Building a superpotential for the smeared Cornell potential for charmonium, one function at a time

In the continuum in three dimensions, H = −0.625∇² + V(r), in GeV and GeV⁻¹, for two quarks of mass 1.6, with V(r) = −0.6 erf(2r)/r + 0.18r. Bound the lowest level E with ℓ = 0 and with ℓ = 1 by factorizing H. Errors are relative to the kinetic energy.

Bounds are rounded outwards (lower ones down, upper ones up). Errors come from the printed numbers, unless stated otherwise.

For ℓ = 0 and any φ(r), let A = d/dr − 1/r + φ. On reduced radial functions H = 0.625A†A + L, where L = V + 0.625(φ′ + 2φ/r − φ²), so E ≥ inf L (Barta), as A†A ≥ 0. If the solution of Au = 0 has a finite norm and energy, it gives the upper bound ⟨L⟩. Maximizing inf L is a convex problem. Of 32 candidate terms, each step adds the one that does best and can be rounded and proved in interval arithmetic, with near ties going to the shorter formula. A few of the others, picked by rank, are compared with it, using unrounded and uncertified optima. The tables give each step's bounds, L at a few radii, and the time to round and prove the lower bound. Errors are measured from the middle of the node count's interval.

1. Alone, √(0.5 + r) leaves an error of 7.2%. Using r/√(1 + r²) instead would make it 2.1 times as large, and using r e^(−0.5r) instead would make it 3.2 times as large. With φ = 0.51√(0.5 + r), L = −0.08128125 + 0.0174375r + 0.6375√(0.5 + r)/r − 0.6 erf(2r)/r + 0.159375/√(0.5 + r) ≥ 0.247, tightest at r ≈ 0.87. Here u = r exp(−0.34(0.5 + r)^(3/2)).
2. Adding e^(−2r) removes 44% of the error. That gain would be 94% as large with r e^(−4r²), 16% with 1/(5 + r) and under 1% with 1/r. With φ = 0.506√(0.5 + r) − 0.25e^(−2r), L = −0.08001125 + 0.0199775r + 0.6325√(0.5 + r)/r − 0.6 erf(2r)/r + 0.158125/√(0.5 + r) + 0.158125√(0.5 + r)e^(−2r) − 0.3125e^(−2r)/r + 0.3125e^(−2r) − 0.0390625e^(−4r) ≥ 0.258, tightest at r ≈ 0.68 and 3.5. Here u = r exp(−253(0.5 + r)^(3/2)/750 − 0.125e^(−2r)).
3. Adding r e^(−r²) removes 79% of the error. That gain would be 75% as large with r e^(−2r), 47% with √(1 + r) and 11% with 1/r. With φ = 0.4984√(0.5 + r) − 0.35e^(−2r) + 0.041r e^(−r²), φ′ = 0.2492/√(0.5 + r) + 0.7e^(−2r) + 0.041(1 − 2r²)e^(−r²) and L ≥ 0.2692, tightest at r ≈ 1.8.

A validated node count gives 0.2722304 < E < 0.2722305, with a kinetic energy near 0.350.
step | lower | error | upper | error | L(0.3) | L(0.95) | L(1.7) | L(2.8) | L(5) | time
1 | 0.247 | 7.2% | 0.2742 | 0.56% | 0.795 | 0.249 | 0.259 | 0.255 | 0.253 | 30 ms
2 | 0.258 | 4.1% | 0.27245 | 0.063% | 0.446 | 0.270 | 0.272 | 0.261 | 0.264 | 40 ms
3 | 0.2692 | 0.87% | 0.272251 | 0.0059% | 0.3398 | 0.2734 | 0.2693 | 0.2696 | 0.2848 | 90 ms

Refitting without one term multiplies the final unrounded error by 210 (√(0.5 + r)), 8.1 (e^(−2r)) and 4.6 (r e^(−r²)).

For ℓ = 1, L = V + 0.625(φ′ + 4φ/r − φ²).

1. Alone, √r leaves an error of 2.3%. Using √(1 + r) instead would make it 3.4 times as large, and using r/√(1 + r²) instead would make it 8.4 times as large. With φ = 0.45√r, L = 1.265625/√r + 0.0534375r − 0.6 erf(2r)/r ≥ 0.6909, tightest at r ≈ 3.1. Here u = r² exp(−0.3r^(3/2)).
2. Adding r e^(−0.5r) removes 65% of the error. That gain would be 99% as large with r/√(4 + r²). With φ = 0.47√r − 0.0494r e^(−0.5r), L = 1.321875/√r + 0.0419375r − 0.6 erf(2r)/r − 0.154375e^(−0.5r) + 0.0154375r e^(−0.5r) + 0.0290225r^(3/2) e^(−0.5r) − 0.001525225r²e^(−r) ≥ 0.6968, tightest at r ≈ 0.85 and 3.7. Here u = r² exp(−47r^(3/2)/150 − 0.1976e^(−0.5r) − 0.0988r e^(−0.5r)).
3. Adding r/(100 + r²) removes 88% of the error. That gain would be 99% as large with r e^(−0.1r). With φ = 0.527√r − 0.0962r e^(−0.5r) − 2.543r/(100 + r²), φ′ = 0.2635/√r + 0.0481(r − 2)e^(−0.5r) + 2.543(10 + r)(r − 10)/(100 + r²)² and L ≥ 0.69955, tightest at r ≈ 1.0, 2.6 and 4.3.

A validated node count gives 0.69992359 < E < 0.69992360, with a kinetic energy near 0.386.
step | lower | error | upper | error | L(0.8) | L(1.9) | L(2.9) | L(4.2) | L(6) | time
1 | 0.6909 | 2.3% | 0.70007 | 0.038% | 0.7255 | 0.7039 | 0.6913 | 0.6991 | 0.7373 | 10 ms
2 | 0.6968 | 0.81% | 0.699937 | 0.0035% | 0.6975 | 0.7031 | 0.6982 | 0.6975 | 0.7093 | 50 ms
3 | 0.69955 | 0.097% | 0.6999275 | 0.0010% | 0.70494 | 0.69982 | 0.69958 | 0.69955 | 0.70037 | 90 ms

At step 3 the dual optimum (uncertified), the lowest-energy distribution that these terms can't rule out, puts probabilities 0.0765, 0.5948, 0.3284 and 0.0003 at r ≈ 1.027, 2.487, 4.439 and 31.22. Its ⟨r⟩ ≈ 3.02 and ⟨V⟩ ≈ 0.312 compare with the true 3.02 and 0.313.

These factorizations alone put the excitation energy between 0.4272 and 0.4308.